Temple's inequality for a lattice exciton on a triangle with a tail

The bonds ⟨ij⟩ are 1–2, 1–3, 2–3, 3–4. An electron hops with amplitude −t and a hole with −t′. They have energy U on the same site and V on bonded sites. Enclose the lowest eigenvalue E₀ for
  (a) t = 2; t′ = 3 on 1–2, 3–4 and 4 elsewhere; U = −3; V = −1
  (b) t = 1; t′ = 1; U = −3; V = 0

Bounds on energies and overlaps are rounded outwards (lower ones down, upper ones up). Percentages come from the rounded numbers as printed.

(a) Let ψ depend on the particles' sites, in the order named. No off-diagonal element is positive, so by Perron–Frobenius some ground state is nonnegative and has every symmetry. Up to the site permutation (1 2), the amplitudes (with their weights) are ψ₁ on [1,1] (2), ψ₂ on [1,2] (2), ψ₃ on [1,3] (2), ψ₄ on [1,4] (2), ψ₅ on [3,1] (2), ψ₆ on [3,3] (1), ψ₇ on [3,4] (1), ψ₈ on [4,1] (2), ψ₉ on [4,3] (1), ψ₁₀ on [4,4] (1). The weight w counts the configurations that share an amplitude. H is symmetric for the squared norm Σ wψ², and ⟨H⟩ = Σ wψ(Hψ)/Σ wψ². On the amplitudes, H acts as
  (Hψ)₁ = −3ψ₁ − 5ψ₂ − 4ψ₃ − 2ψ₅
  (Hψ)₂ = −5ψ₁ − ψ₂ − 4ψ₃ − 2ψ₅
  (Hψ)₃ = −4ψ₁ − 4ψ₂ − 3ψ₃ − 3ψ₄ − 2ψ₆
  (Hψ)₄ = −3ψ₃ − 2ψ₄ − 2ψ₇
  (Hψ)₅ = −2ψ₁ − 2ψ₂ − 4ψ₅ − 4ψ₆ − 2ψ₈
  (Hψ)₆ = −4ψ₃ − 8ψ₅ − 3ψ₆ − 3ψ₇ − 2ψ₉
  (Hψ)₇ = −4ψ₄ − 3ψ₆ − ψ₇ − 2ψ₁₀
  (Hψ)₈ = −2ψ₅ − 3ψ₈ − 4ψ₉
  (Hψ)₉ = −2ψ₆ − 8ψ₈ − ψ₉ − 3ψ₁₀
  (Hψ)₁₀ = −2ψ₇ − 3ψ₉ − 3ψ₁₀

Delete row and column 3. What is left maps (2, 2, 1, 4, 5, 2, 3, 4, 2) to (−24, −20, −6, −50, −61, −25, −33, −44, −22), so none of its levels is below the smallest entry-by-entry ratio of the second vector to the first (Barta). By interlacing, the second level of these equations is at least β = −25/2. Then ⟨(H − E₀)(H − β)⟩ ≥ 0 gives E₀ ≥ ⟨H⟩ − σ²/(β − ⟨H⟩), for a state of variance σ² with ⟨H⟩ < β (Temple), while E₀ ≤ ⟨H⟩.

ψ = (3, 3, 3, 1, 3, 4, 1, 1, 1, 1) has Hψ = (−42, −36, −44, −13, −42, −53, −19, −13, −20, −8), and
  ⟨ψ|ψ⟩ = 18 + 18 + 18 + 2 + 18 + 16 + 1 + 2 + 1 + 1 = 95
  ⟨ψ|Hψ⟩ = −252 − 216 − 264 − 26 − 252 − 212 − 19 − 26 − 20 − 8 = −1295
  ⟨Hψ|Hψ⟩ = 3528 + 2592 + 3872 + 338 + 3528 + 2809 + 361 + 338 + 400 + 64 = 17830
So ⟨H⟩ = −1295/95 = −259/19 ≤ −13.6315 and σ² = 17830/95 − (1295/95)² ≈ 1.8643. In terms of the three sums, Temple's bound is (β⟨ψ|Hψ⟩ − ⟨Hψ|Hψ⟩)/(β⟨ψ|ψ⟩ − ⟨ψ|Hψ⟩), so E₀ ≥ [−(25/2)·(−1295) − 17830]/[−(25/2)·95 + 1295] = −657/43 ≥ −15.2791.

ψ = (11, 10, 12, 4, 12, 16, 5, 4, 6, 3) has Hψ = (−155, −137, −164, −54, −162, −219, −75, −60, −79, −37), and
  ⟨ψ|ψ⟩ = 242 + 200 + 288 + 32 + 288 + 256 + 25 + 32 + 36 + 9 = 1408
  ⟨ψ|Hψ⟩ = −3410 − 2740 − 3936 − 432 − 3888 − 3504 − 375 − 480 − 474 − 111 = −19350
  ⟨Hψ|Hψ⟩ = 48050 + 37538 + 53792 + 5832 + 52488 + 47961 + 5625 + 7200 + 6241 + 1369 = 266096
So ⟨H⟩ = −19350/1408 = −9675/704 ≤ −13.7428 and σ² = 266096/1408 − (19350/1408)² ≈ 0.1214. Then E₀ ≥ [−(25/2)·(−19350) − 266096]/[−(25/2)·1408 + 19350] ≥ −13.8406. This state's squared overlap with the ground state is at least (β − ⟨H⟩)/(β − E₀) (Eckart), and so by the lower bound at least 0.927.

Hence −13.8406 ≤ E₀ ≤ −13.7428, a gap of 0.91% of the trial energy's depth below the best unsymmetrized configuration (at −3). Numerically (uncertified) E₀ ≈ −13.7516, so the lower bound has 91% of the slack.

(b) Now
  (Hψ)₁ = −3ψ₁ − 2ψ₂ − ψ₃ − ψ₅
  (Hψ)₂ = −2ψ₁ − ψ₃ − ψ₅
  (Hψ)₃ = −ψ₁ − ψ₂ − ψ₃ − ψ₄ − ψ₆
  (Hψ)₄ = −ψ₃ − ψ₄ − ψ₇
  (Hψ)₅ = −ψ₁ − ψ₂ − ψ₅ − ψ₆ − ψ₈
  (Hψ)₆ = −2ψ₃ − 2ψ₅ − 3ψ₆ − ψ₇ − ψ₉
  (Hψ)₇ = −2ψ₄ − ψ₆ − ψ₁₀
  (Hψ)₈ = −ψ₅ − ψ₈ − ψ₉
  (Hψ)₉ = −ψ₆ − 2ψ₈ − ψ₁₀
  (Hψ)₁₀ = −ψ₇ − ψ₉ − 3ψ₁₀

Delete row and column 5. What is left maps (3, 2, 3, 2, 5, 3, 1, 2, 3) to (−16, −9, −15, −8, −26, −12, −3, −10, −14), so β = −16/3.

ψ = (3, 2, 2, 1, 2, 4, 1, 1, 1, 1) has Hψ = (−17, −10, −12, −4, −12, −22, −7, −4, −7, −5), and
  ⟨ψ|ψ⟩ = 18 + 8 + 8 + 2 + 8 + 16 + 1 + 2 + 1 + 1 = 65
  ⟨ψ|Hψ⟩ = −102 − 40 − 48 − 8 − 48 − 88 − 7 − 8 − 7 − 5 = −361
  ⟨Hψ|Hψ⟩ = 578 + 200 + 288 + 32 + 288 + 484 + 49 + 32 + 49 + 25 = 2025
So ⟨H⟩ = −361/65 ≤ −5.5538 and σ² = 2025/65 − (361/65)² ≈ 0.3086. Then E₀ ≥ [−(16/3)·(−361) − 2025]/[−(16/3)·65 + 361] = −299/43 ≥ −6.9535.

ψ = (10, 6, 7, 2, 7, 14, 4, 2, 4, 3) has Hψ = (−56, −34, −39, −13, −39, −78, −21, −13, −21, −17), and
  ⟨ψ|ψ⟩ = 200 + 72 + 98 + 8 + 98 + 196 + 16 + 8 + 16 + 9 = 721
  ⟨ψ|Hψ⟩ = −1120 − 408 − 546 − 52 − 546 − 1092 − 84 − 52 − 84 − 51 = −4035
  ⟨Hψ|Hψ⟩ = 6272 + 2312 + 3042 + 338 + 3042 + 6084 + 441 + 338 + 441 + 289 = 22599
So ⟨H⟩ = −4035/721 ≤ −5.5963 and σ² = 22599/721 − (4035/721)² ≈ 0.0243. Then E₀ ≥ [−(16/3)·(−4035) − 22599]/[−(16/3)·721 + 4035] = −3237/569 ≥ −5.6890. This state's squared overlap with the ground state is at least 0.739.

Hence −5.6890 ≤ E₀ ≤ −5.5963, a gap of 3.6% of the trial energy's depth below the best unsymmetrized configuration (at −3). Numerically E₀ ≈ −5.6009, so the lower bound has 95% of the slack.